Contact forces on a line: energy bounds for AABBC with masses 1 : 4 : 1

Particles on a continuous line, at zero total momentum, have H = Σpᵢ²/2mᵢ − Σgᵢⱼ δ(xᵢ − xⱼ), with ħ = 1, masses m_A = 1, m_B = 4 and m_C = 1, and couplings g_AA = 1, g_AB = 2, g_AC = −1, g_BB = 0 and g_BC = 3. Like particles are bosons. Bound the bottom E of the spectrum of AABBC, and test its stability.

Bounds given as decimals are rounded outwards (lower ones down, upper ones up), and decimal values of ε down. Percentages come from the printed numbers.

Pairs. If the kinetic energy is shared out as Σaᵢⱼpᵢⱼ², with pᵢⱼ conjugate to xᵢ − xⱼ, each attractive pair contributes at least −g²/4a. With μ the reduced mass, the naive a = 1/(8μ) drops the pairs' overall motion, and Hall and Post's a = (mᵢ + mⱼ)/(2μΣm) does not. Their optimized version also mixes spectators' momenta into each pᵢⱼ (particles are numbered alphabetically). Percentages are gaps to the best upper bound, relative to its size.
The attractive pairs AA, AB and BC get a = (1/4, 5/32, 5/32) and E ≥ −1 + 4 × (−32/5) + 2 × (−72/5) = −277/5 (229%), or a = (2/11, 25/88, 25/88) and E ≥ −11/8 + 4 × (−88/25) + 2 × (−198/25) ≥ −31.30 (86%). With p₁₂ = (p₁ − p₂)/2, p₁₃ = (p₁ − p₃)/2 − (5/19)p₂ − (4/19)p₄ − (6/19)p₅ and p₃₅ = (p₃ − p₅)/2 + (1/4)(p₁ + p₂) + (3/28)p₄, the shares can be a = (0.19507, 0.34488, 0.43329), rounded down, and E ≥ −23.27 (38%).

Orderings. Cut space into the orderings of the particles, and split each contact's g into shares y and y′ for the two orderings that meet there. In one ordering, give the particles numbers u that step up by y from left to right. Completing the squares |∂ᵢΨ + 2mᵢuᵢΨ|², with Σmu shifted to 0, absorbs those shares and leaves the energy ε = −2[Σmu² − (Σmu)²/Σm], so E ≥ min ε. One choice is y = g/2. Another is Barta's, 2mᵢuᵢ = −∂ᵢ ln ψ for ψ = exp(−Σκᵢⱼ|xᵢ − xⱼ|) with κ = μg, and then ε is ψ's local energy. Mirror images are counted together.
Here κ = 1/2 (AA), 8/5 (AB), −1/2 (AC), 0 (BB) and 12/5 (BC).
ordering | ε for y = g/2 | 2mu from ψ | its ε
AABBC | −119/11 | −16/5, −11/5, 4/5, 4/5, 19/5 | −373/25
AABCB | −61 | −16/5, −11/5, 4/5, −1, 28/5 | −301/25
AACBB | −89/11 | −16/5, −11/5, −29/5, 28/5, 28/5 | −161/5
ABABC | −401/11 | −16/5, −12/5, 1, 4/5, 19/5 | −341/25
ABACB | −257/11 | −16/5, −12/5, 1, −1, 28/5 | −269/25
ABBAC | −49/11 | −16/5, −12/5, −12/5, 21/5, 19/5 | −113/5
ABBCA | −89/11 | −16/5, −12/5, −12/5, 24/5, 16/5 | −116/5
ABCAB | −265/11 | −16/5, −12/5, 0, 0, 28/5 | −244/25
ABCBA | −61 | −16/5, −12/5, 0, 12/5, 16/5 | −292/25
ACABB | −23/11 | −16/5, −24/5, −16/5, 28/5, 28/5 | −148/5
ACBAB | −361/11 | −16/5, −24/5, 12/5, 0, 28/5 | −532/25
BAABC | −39 | −28/5, 0, 1, 4/5, 19/5 | −293/25
BAACB | −279/11 | −28/5, 0, 1, −1, 28/5 | −221/25
BABAC | −289/11 | −28/5, 0, −12/5, 21/5, 19/5 | −517/25
BACAB | −5 | −28/5, 0, 0, 0, 28/5 | −196/25
BBAAC | −69/11 | −28/5, −28/5, 16/5, 21/5, 19/5 | −29
Halving is limited by AABCB, where u = (0, 1/2, 3/2, 3, 9/2) and E ≥ −2[397/4 − (55/2)²/11] = −61 (262%). Barta's choice is limited by AACBB, and gives E ≥ −161/5 (91%).

Best shares. Maximizing min ε, with y + y′ ≥ g at each contact, is a convex problem, whose solution is rounded here. The last column compares its multipliers with the orderings' probabilities in the best one-term trial state, each rounded so that they add up to 1.
ordering | y | ε | probability
AABBC | 0.5, 1.21, 0, 2.08 | −17.31 | 0.129 / 0.135
AABCB | 0.5, 0.92, 0.36, 0.92 | −17.30 | 0.070 / 0.079
AACBB | 0.5, −1.4, 2.64, 0 | −17.33 | 0.069 / 0.047
ABABC | 1.23, 0.79, 0.06, 1.69 | −17.46 | 0.096 / 0.109
ABACB | 1.03, 1.08, −0.76, 1.31 | −17.29 | 0.049 / 0.064
ABBAC | 1.39, 0, 1.94, −0.07 | −17.33 | 0.097 / 0.088
ABBCA | 1.23, 0, 2.38, −0.93 | −17.34 | 0.132 / 0.108
ABCAB | 0.94, 0.98, −0.24, 0.95 | −17.30 | 0.044 / 0.057
ABCBA | 1.05, 0.62, 0.62, 1.05 | −17.31 | 0.053 / 0.060
ACABB | −0.64, 0.4, 1.91, 0 | −17.24 | 0.046 / 0.035
ACBAB | −0.75, 2.02, 0.09, 0.77 | −17.31 | 0.058 / 0.052
BAABC | 0.77, 0.5, 0.19, 1.47 | −17.39 | 0.042 / 0.052
BAACB | 0.97, 0.5, −0.98, 1.53 | −17.29 | 0.020 / 0.030
BABAC | 0.61, 0.24, 1.81, −0.25 | −17.31 | 0.047 / 0.042
BACAB | 1.06, −0.02, −0.02, 1.06 | −17.31 | 0.009 / 0.014
BBAAC | 0, 1.76, 0.5, −0.36 | −17.26 | 0.039 / 0.028
So E ≥ −17.46, and with six decimals in y, E ≥ −17.33 (2.9%, 0.1 s).

Upper bounds. The state exp(−Σ c × gap between neighbours) is continuous if each rate c depends only on the two groups that the gap separates, and an ordering then has weight Π1/c, as does its mirror image.
Barta's ψ has c = 16/5 (A|ABBC), 28/5 (B|AABC), 19/5 (C|AABB), 27/5 (AA|BBC), 28/5 (AB|ABC), 8 (AC|ABB), 56/5 (BB|AAC) and 23/5 (BC|AAB), and the weighted mean of its ε gives E ≤ −15.98. Rates (3.1, 6.5, 3.8, 5.4, 6.7, 7.4, 10, 6) give −16.63, and a sum of six such terms gives −16.84 (12 s).

Result. The same method bounds the fragments, whose energies are the break-up thresholds. For the whole cluster, −17.33 ≤ E ≤ −16.84. The thresholds obey E(ABBC) ≥ −12.36, E(AABB) ≥ −10.06, E(BBC) + E(AA) ≥ −9.25 and E(AAB) + E(BC) ≥ −7.83, and the rest are no lower than the last, so AABBC is stable by at least 4.4.